Moment hierarchy for the spin-1/2 XYZ model in a field on the maple-leaf lattice, J = (1, 0.8, 1), η = 0.5, Δ = 0.4, h = 3.5

Spins 1/2 with Pauli matrices X, Y, Z sit on the infinite maple-leaf lattice (3⁴.6). Its 2D cell has six sites (A1 to A6), and A4(0,−1) is A4 shifted by (0,−1) cells. Each cell's 15 bonds form three symmetry classes:
class 1, J₁ = 1: A1–A2, A1–A5, A2–A5, A3–A4, A3–A6, A4–A6 (making triangles)
class 2, J₂ = 0.8: A1–A4(0,−1), A2–A6, A3–A5(−1,0) (making dimers)
class 3, J₃ = 1: A1–A3(1,0), A1–A6(0,−1), A2–A3, A2–A4(0,−1), A4–A5(−1,0), A5–A6 (making hexagons)
H = Σ J (XᵢXⱼ + η YᵢYⱼ + Δ ZᵢZⱼ) − h Σ Zᵢ counts each bond once, with η = 0.5, Δ = 0.4 and h = 3.5. Bound the ground-state energy per site, e.

Bounds and proved ranges are rounded outwards (lower ends down, upper ends up). Gaps and percentages come from the printed numbers.

Let x₁, x₂, x₃ be the means of ⟨XX⟩ over each class, y₁, y₂, y₃ those of ⟨YY⟩ over each class, z₁, z₂, z₃ those of ⟨ZZ⟩ over each class and m that of ⟨Z⟩ over the sites. Then e = x₁ + 0.4 x₂ + x₃ + 0.5 y₁ + 0.2 y₂ + 0.5 y₃ + 0.4 z₁ + 0.16 z₂ + 0.4 z₃ − 3.5 m. Let each bond take the field (35/48)|J| from each end. One bond splits into blocks with ZZ = −1 and 1, with levels −1.9, 1.1, −137/120, 233/120 in classes 1 and 3; −1.52, 0.88, −137/150, 233/150 in class 2. Term by term, e ≥ −2 × 1.9 − (1/2) × 1.52 = −4.5600.

Any state bounds e from above. These repeat a unit along the given cell vectors, perhaps with commuting or disjoint gates on top, so that interval arithmetic can evaluate them on the infinite lattice.
optimized unit | repeated by | e ≤
18 unentangled spins | (1,2) (1,−1) | −2.6612
twelve spins with 30 commuting gates exp(−iθSᶻSᶻ), one a bond, in local axes | (1,2) (1,0) | −2.6527
one 12-site and one 6-site cluster | (1,2) (1,−1) | −2.6688
one 12-site and one 6-site cluster joined by four 4-site gates | (1,2) (1,−1) | −2.6720

The matrix ⟨P†Q⟩ over any list of operators is positive semidefinite in every state. A ground state averaged over symmetries keeps its energy, so entries can be equated under translations and 6 point operations, and many vanish or coincide by spin symmetries and time reversal. Optimizing over the remaining entries, or moments, is a semidefinite program, whose dual certificate is verified in interval arithmetic. The list is centred on A1, with 1 included, and reach is the sum of an operator's sites' distances from the centre, in bonds. For example, with A1, A2, A4(0,−1), A3(1,0) as sites 0 to 3, the matrix's real part includes
P \ Q | X₀ | X₁ | X₂ | iZ₀Y₂ | iZ₀Y₃
X₀ | 1 | x₁ | x₂ | y₂ | y₃
X₁ | x₁ | 1 | x₃ | 0 | 0
X₂ | x₂ | x₃ | 1 | −z₂ | 0
iZ₀Y₂ | y₂ | 0 | −z₂ | 1 | ⟨Y₂Y₃⟩
iZ₀Y₃ | y₃ | 0 | 0 | ⟨Y₂Y₃⟩ | 1

rung | operators added (how many) | moments | e ≥ | relative gap to −2.6720 | seconds
1 | X, Y, Z to reach 1 (18); H's own bond strings to reach 1 (15) | 65 | −2.7873 | 4.3% | <0.1
2 | X, Y, Z to reach 2 (45); H's own bond strings to reach 3 (63) | 914 | −2.7715 | 3.7% | 0.3
3 | other Pauli strings on bonds to reach 2 (54) | 1198 | −2.7163 | 1.7% | 0.5
4 | X, Y, Z to reach 3 (90); H's own bond strings to reach 4 (81); other Pauli strings on bonds to reach 4 (162); products of spins two steps apart to reach 2 (135) | 6912 | −2.6926 | 0.77% | 67

Starting from rung 3's −2.7163, each group of operators is either dropped or extended by one shell, and the extensions' gains were used to choose rung 4:
operators | e ≥ if dropped | next reach (how many) | moments | e ≥ if extended
X, Y, Z | −2.7402 | 3 (90) | 1620 | −2.7126
H's own bond strings | −2.7548 | 4 (81) | 1528 | −2.7150
other Pauli strings on bonds | −2.7715 | 3 (126) | 1964 | −2.7083
products of spins two steps apart | absent | 2 (135) | 2981 | −2.6978
Dropping other Pauli strings on bonds costs most, 0.0552 or 125% of that rung's gap. Of the extensions that were run, that of products of spins two steps apart gains most, 0.0185 or 42% of that rung's gap.

Rung 4 raises the −4.5600 found by hand to −2.6926, with a separate certificate that isn't printed. So −2.6926 ≤ e ≤ −2.6720, which is 0.0108 to 0.0314 below the unentangled state's −2.6612. Diagonalizing 12 sites with periods (1,2) (1,0) gives an uncertified −2.6621, which the upper bound rules out for the infinite lattice. Minimizing and maximizing a mean under rung 3 and e ≤ −2.6720 bounds it too.
symmetry-averaged mean | rung 4, uncertified | best trial state | proved range
x₁ | −0.197 | −0.184 | −0.287 to −0.095
x₂ | 0.024 | 0.023 | −0.196 to 0.246
x₃ | −0.370 | −0.346 | not run
y₁ | −0.020 | 0.0003 | not run
y₂ | 0.017 | 0.013 | not run
y₃ | −0.037 | 0.002 | not run
z₁ | 0.517 | 0.583 | not run
z₂ | 0.511 | 0.579 | not run
z₃ | 0.535 | 0.604 | not run
m | 0.747 | 0.778 | 0.538 to 0.862
XX on A1–A6 (2 steps) | 0.309 | not run | 0.039 to 0.563
XX on A1–A2(1,0) (2 steps) | 0.400 | not run | 0.014 to 0.650
XX on A1–A4(1,−1) (3 steps) | −0.377 | not run | −0.687 to 0.162
XX on A1–A4 (3 steps) | −0.335 | not run | not run
XX on A1–A3(1,1) (4 steps) | 0.314 | not run | not run

At other values of h, rung 3 and a state with commuting gates, its repeating unit and angles chosen afresh for each row, give these bounds, beside some of the rung's uncertified means:
h | e ≥ | e ≤ | relative gap | m | XX on A1–A6
0.5 | −1.6458 | −1.4148 | 16% | 0.07 | 0.44
1.5 | −1.8055 | −1.6138 | 12% | 0.26 | 0.46
2.5 | −2.1584 | −2.0219 | 6.8% | 0.44 | 0.42
4.5 | −3.5868 | −3.5759 | 0.30% | 0.97 | 0.07
5.5 | −4.5726 | −4.5687 | 0.085% | 0.99 | 0.02
7.5 | −6.5618 | −6.5605 | 0.020% | 1.00 | 0.01